Heat-bath dynamics of sequences of 4 letters with forbidden neighbours

Each site of an infinite chain holds one of a, b, c, d. There may be no string cb, cc, cd, da, dc or dd. All allowed configurations have equal weight. At rate 1 each site is redrawn given all the others. Bound the generator's gap Δ in equilibrium.

All bounds are rounded outwards (lower ones down, upper ones up). The percentage width comes from the printed bounds, as does the percentage after “at least”, which is rounded down.

Minus the generator is H = Σhᵢ, with projectors hᵢ = 1 − (conditional average over site i). In each context, with a dot for that site, the odds of a:b:c:d are
1:1:1:0 in a·a b·a
1:1:0:1 in a·b b·b
1:1:0:0 in a·c a·d b·c b·d
Elsewhere its value is forced.
The moves connect all fillings of 2 or more sites, so only constants are invariant.

Path coupling gives Δ ≥ κ if a one-site difference between two copies always heals faster, by κ, than it spreads. The same update rule extends to forbidden configurations, so the copies may pass through those. The difference heals at rate 1, and spreads at the total variation by which it shifts a neighbour's law. When the site beyond is a, b, c, d, that is:
difference | left | right | worst total
a/b | 1/3, 1/3, 0, 0 | 0, 0, 0, 0 | 1/3
a/c | 1/3, 1/3, 0, 0 | 2/3, 2/3, 1/2, 1/2 | 1
a/d | 1/3, 1/3, 0, 0 | 2/3, 2/3, 1/2, 1/2 | 1
b/c | 1/3, 1/3, 0, 0 | 2/3, 2/3, 1/2, 1/2 | 1
b/d | 1/3, 1/3, 0, 0 | 2/3, 2/3, 1/2, 1/2 | 1
c/d | 0, 0, 0, 0 | 1, 1, 1, 1 | 1
So κ = 1 − 1 = 0, which fails.

On 2 free sites (in parentheses) between fixed ones, the nonzero blocks of H are
a(aa,ab,ac,ba,bb,bc,ca,db)a (and 3 more with this spectrum): [[8,−2,−2,−2,0,0,−2,0], [−2,8,−2,0,−2,0,0,−2], [−2,−2,7,0,0,−3,0,0], [−2,0,0,8,−2,−2,−2,0], [0,−2,0,−2,8,−2,0,−2], [0,0,−3,−2,−2,7,0,0], [−2,0,0,−2,0,0,4,0], [0,−2,0,0,−2,0,0,4]]/6, characteristic polynomial x(3x − 2)(x − 1)(3x − 4)(x − 2)²(3x² − 6x + 2), eigenvalues 0, (3 − √3)/3, 2/3, 1, 4/3, …
a(aa,ab,ba,bb,ca,db)c (and 3 more with this spectrum): [[7,−3,−2,0,−2,0], [−3,7,0,−2,0,−2], [−2,0,7,−3,−2,0], [0,−2,−3,7,0,−2], [−2,0,−2,0,4,0], [0,−2,0,−2,0,4]]/6, characteristic polynomial x(x − 1)²(x − 2)(3x² − 6x + 2), eigenvalues 0, (3 − √3)/3, 1 (×2), (3 + √3)/3, 2
c(aa,ab,ac)a (and 3 more with this spectrum): [[2,−1,−1], [−1,2,−1], [−1,−1,2]]/3, eigenvalues 0, 1 (×2)
c(aa,ab)c (and 3 more with this spectrum): [[1,−1], [−1,1]]/2, eigenvalues 0, 1

A short certificate, checked exactly, is M = 0.5{h₁,h₂} + 0.5{h₂,h₃} + {h₁,h₃} + ΣᵢΣ_P aᵢ(P) Pᵢ ≥ 0, where h = ΣP, with one projector P for each context:
context | a₁, a₂, a₃ | 1 − Σa
a·a | 0.2, 0.4, 0.23 | 0.17
a·b, b·b | 0.21, 0.41, 0.21 | 0.17
a·c, a·d, b·c, b·d | −0.1, 0.6, 0.33 | 0.17
b·a | 0.2, 0.41, 0.22 | 0.17
The anticommutators have total weight 1 at each distance up to 2, as in H², and farther terms commute and have products ≥ 0. So the translates of M add up to at most H² − 0.17H, and Δ ≥ 0.17.

The transfer matrix on a, b, c, d is [[1,1,1,1], [1,1,1,1], [1,0,0,0], [0,1,0,0]]. From x²(x² − 2x − 2) = 0 its top eigenvalue is 1 + √3, with left vector (1, 1, 0.7321, 0.7321) and right (1, 1, 0.3660, 0.3660). Unrounded, these give P(aa) = 0.144, P(ab) = 0.144, P(ac) = 0.053, P(ad) = 0.053, P(ba) = 0.144, P(bb) = 0.144, P(bc) = 0.053, P(bd) = 0.053, P(ca) = 0.106, P(db) = 0.106.

Upper bounds. A test function Σₓe^(ikx)uₓ gives Δ ≤ f/S, its Dirichlet form over its variance, per site. Below, [w] is 1 where the string w occurs and 0 elsewhere. For u = [a] − [c] at k = π, f sums probability × rate × |change|² over one direction of each move that contributes: (c→a) 0.10566 × 1/3 × 4; (c→b) 0.10566 × 1/3 × 1; (d→a) 0.10566 × 1/3 × 1; a(b→a)a 0.052831 × 1/3 × 1; a(b→a)b 0.052831 × 1/3 × 1; a(b→a)c 0.019338 × 1/2 × 1; a(b→a)d 0.019338 × 1/2 × 1; b(b→a)a 0.052831 × 1/3 × 1; b(b→a)b 0.052831 × 1/3 × 1; b(b→a)c 0.019338 × 1/2 × 1; b(b→a)d 0.019338 × 1/2 × 1. S is the Fourier sum of the covariances at all distances, and both come from unrounded values. The best few distinct bounds from each length of string, with k the best multiple of π/2 or π/3 for each u:
u | mean | covariance at distance 0, 1, … | k | S | f | Δ ≤
[a] | 0.394 | 0.239, −0.0112, 0.00299 | π | 0.2693 | 0.1796 | 0.667
[c] | 0.106 | 0.0945, −0.0112, 0.00299 | π | 0.125 | 0.0704 | 0.564
[a] − [c] | 0.289 | 0.417, −0.0975, 0.0120 | π | 0.6443 | 0.3204 | 0.498
[a] − [d] | 0.289 | 0.417, 0.00817, 0.0120 | 0 | 0.4519 | 0.3204 | 0.710
[ac] | 0.0528 | 0.0500, −0.00279, 0.00429 | π | 0.06474 | 0.05456 | 0.843
[ca] | 0.106 | 0.0945, −0.0112, 0.00299 | π | 0.125 | 0.0704 | 0.564
Optimizing u on 2, 3, 4, 5 sites (6, 18, 48, 132 parameters, 0.1 s) gives Δ ≤ 0.460, 0.4445, 0.4440, 0.4439.

Lower bounds. Let εₘ be the least nonzero level of m consecutive terms with the worst fixed boundary. Terms more than 1 apart commute, so their products are ≥ 0, and ‖h‖ ≤ 1. Squaring the block and adding its translates, as Knabe did, then gives Δ ≥ (mεₘ − 1)/(m − 1). Gosset and Mozgunov's weights j(m + 1 − j) on the terms give (35/32)(ε₅ − 1/7) at m = 5. More flexibly, a semidefinite program makes Σᵢⱼhᵢhⱼ/(m − |i − j|) − γΣhᵢ/m + Y⊗1 − 1⊗Y ≥ 0 on the block, where Y acts on the excited states of m − 1 terms, within each class of strings that they connect. Over all translates Y cancels and only distant products are missing, so H² ≥ γH and Δ ≥ γ.
m | largest matrix | εₘ ≥ | that boundary | Knabe | Gosset–Mozgunov | unknowns in Y | γ | seconds
2 | 8 | 0.4226 | a…a | none | none | 16 | 0.292 | 0.06
3 | 22 | 0.4226 | a…a | 0.1339 | 0.170 | 188 | 0.419 | 0.09
4 | 60 | 0.4226 | a…a | 0.230 | 0.265 | 1576 | 0.4420 | 1
5 | 164 | 0.4226 | a…a | 0.278 | 0.305 | – | not run | 0.08

What mattered at m = 4. Each version of that inequality is limited by a worst block state (uncertified), whose products at distance 0, 1, … add up to about the best γ, in units of its energy. With Y = 0 it has 25, 50, 25, ≈0% of its energy on successive terms (averaged over degenerate states), whereas Y forces equal shares.
version | % of its energy in the leading contexts | products by distance | γ
Y = 0 | a·a: 22, a·b: 22, b·a: 22, b·b: 22, the rest: 12 | 1.000, −0.770, ≈0, ≈0 | 0.230
no products beyond distance 1 | a·a: 23, a·b: 23, b·a: 23, b·b: 23, the rest: 10 (100% in all before rounding) | 1.000, −0.653 | 0.346
full | a·a: 22, a·b: 22, b·a: 22, b·b: 22, the rest: 12 | 1.000, −0.595, 0.036, 0.001 | 0.4420

So 0.4420 ≤ Δ ≤ 0.4439, a width of 0.43% of the upper bound. The level ε₅ ≤ 0.4227, with 25, 50, 25, ≈0, ≈0% of its energy on successive terms (averaged over its degenerate states), lies at least 4.3% below Δ: the ends put it inside the bulk gap.